Two electrons in an elliptic quantum dot

Two electrons in a trap with frequencies 1 and 2 have the relative Hamiltonian H = p² + ¼[x² + 4y²] + λ/r on ℝ², in oscillator units, with λ = 14. E₁ ≤ E₂ ≤ … are its singlet levels that are even in x and even in y.

Bounds, including ρ, are rounded outwards (lower ones down, upper ones up). Gaps come from the printed numbers.

At λ = 0, the levels (i + ½) + 2(j + ½), with i even and j even, begin with 1.5 at (0, 0), 3.5 at (2, 0), 5.5 at (0, 2), 5.5 at (4, 0), 7.5 at (2, 2), 7.5 at (6, 0), 9.5 at (0, 4), 9.5 at (4, 2), 9.5 at (8, 0) and 11.5 at (2, 4). The tangent 14/r ≥ 21/3.05 − 7r²/3.05³ takes 0.98687 off each squared trap frequency, leaving modes 0.1146 and 1.7358. So E₁ ≥ 7.810 from 6.8852 + 0.5 × 0.1146 + 0.5 × 1.7358 and E₂ ≥ 8.039 from 6.8852 + 2.5 × 0.1146 + 0.5 × 1.7358.

Trial functions are rᵏ cos lθ exp(−0.35r²), with θ the angle from the x axis and |l| ≤ k ≤ D, where the two lowest powers of l = 0 enter only as 1 + λr to keep ⟨H²⟩ finite. H sends rᵏ to (l² − k²)rᵏ⁻² + λrᵏ⁻¹ + (1.4k + 1.4)rᵏ + (0.51 − 0.75 cos²θ)rᵏ⁺², and between l = 0, 2 and 4, cos²θ has diagonal 1/2, 1/2, 1/2 and couplings √(1/8) and 1/4.

Levels rise with λ, and if Eₙ₊₁ ≥ ρ, a state with mean η < ρ and variance σ² proves Eₙ ≥ η − σ²/(ρ − η). So start from E₁₀ ≥ 11.5, and raise λ while the Ritz value of E₉ (D = 28) stays under that.
λ | Ritz values just below η | η − σ²/(ρ − η) | from here on
2.75 | 8.60, 9.21, 10.46, 10.74 | 11.4143 − (2.0×10⁻⁹)/(11.5 − 11.4143) | E₉ ≥ 11.414
4 | 8.34, 9.09, 9.90, 10.88 | 11.2970 − (2.1×10⁻⁹)/(11.414 − 11.2970) | E₈ ≥ 11.296
5 | 7.95, 8.83, 9.47, 10.42 | 11.2187 − (4.1×10⁻¹⁰)/(11.296 − 11.2187) | E₇ ≥ 11.218
6.5 | 7.46, 8.66, 9.49, 10.05 | 11.1240 − (7.4×10⁻¹⁰)/(11.218 − 11.1240) | E₆ ≥ 11.123
9 | 6.88, 8.53, 9.80, 10.49 | 11.0023 − (1.2×10⁻¹⁰)/(11.123 − 11.0023) | E₅ ≥ 11.002
10.25 | 7.35, 9.01, 10.33 | 10.9497 − (1.1×10⁻¹⁰)/(11.002 − 10.9497) | E₄ ≥ 10.949
11.5 | 7.80, 9.47 | 10.8462 − (4.4×10⁻¹¹)/(10.949 − 10.8462) | E₃ ≥ 10.846

At λ = 14, take ρ = 10.846. On the lowest two Ritz vectors, each negative eigenvalue μ of H − ρ against (H − ρ)² gives one of Lehmann's lower bounds ρ + 1/μ, from E₂ down. E₁'s gap is relative to its Coulomb shift 7.15.
D | functions | E₂ | E₁ | σ² for E₁ | gap | time
4 | 8 | [8.61, 11.81] | ≤ 8.964 | 1.5 | – | 9 ms
6 | 15 | [8.70, 10.75] | [−9.90, 8.70] | 0.34 | 260% | 10 ms
8 | 24 | [9.03, 10.42] | [8.55, 8.66] | 0.053 | 1.5% | 10 ms
12 | 48 | [10.303, 10.335] | [8.64917, 8.64940] | 0.00049 | 0.0032% | 20 ms
16 | 80 | [10.33271, 10.33299] | [8.6493648, 8.6493660] | 2.4×10⁻⁶ | 1.7×10⁻⁵% | 40 ms
24 | 168 | [10.332973094, 10.332973101] | [8.649365845, 8.649365846] | 2.5×10⁻¹¹ | 1.4×10⁻⁸% | 0.10 s
Neither 3.5 nor 8.039 could have served as Temple's ρ for E₁. E₁'s trial state has weights 0.4165, 0.4604, 0.1066, 0.0148, 0.0015, 0.0001 in l = 0, 2, 4, 6, 8, 10, and under 0.0001 in each other l.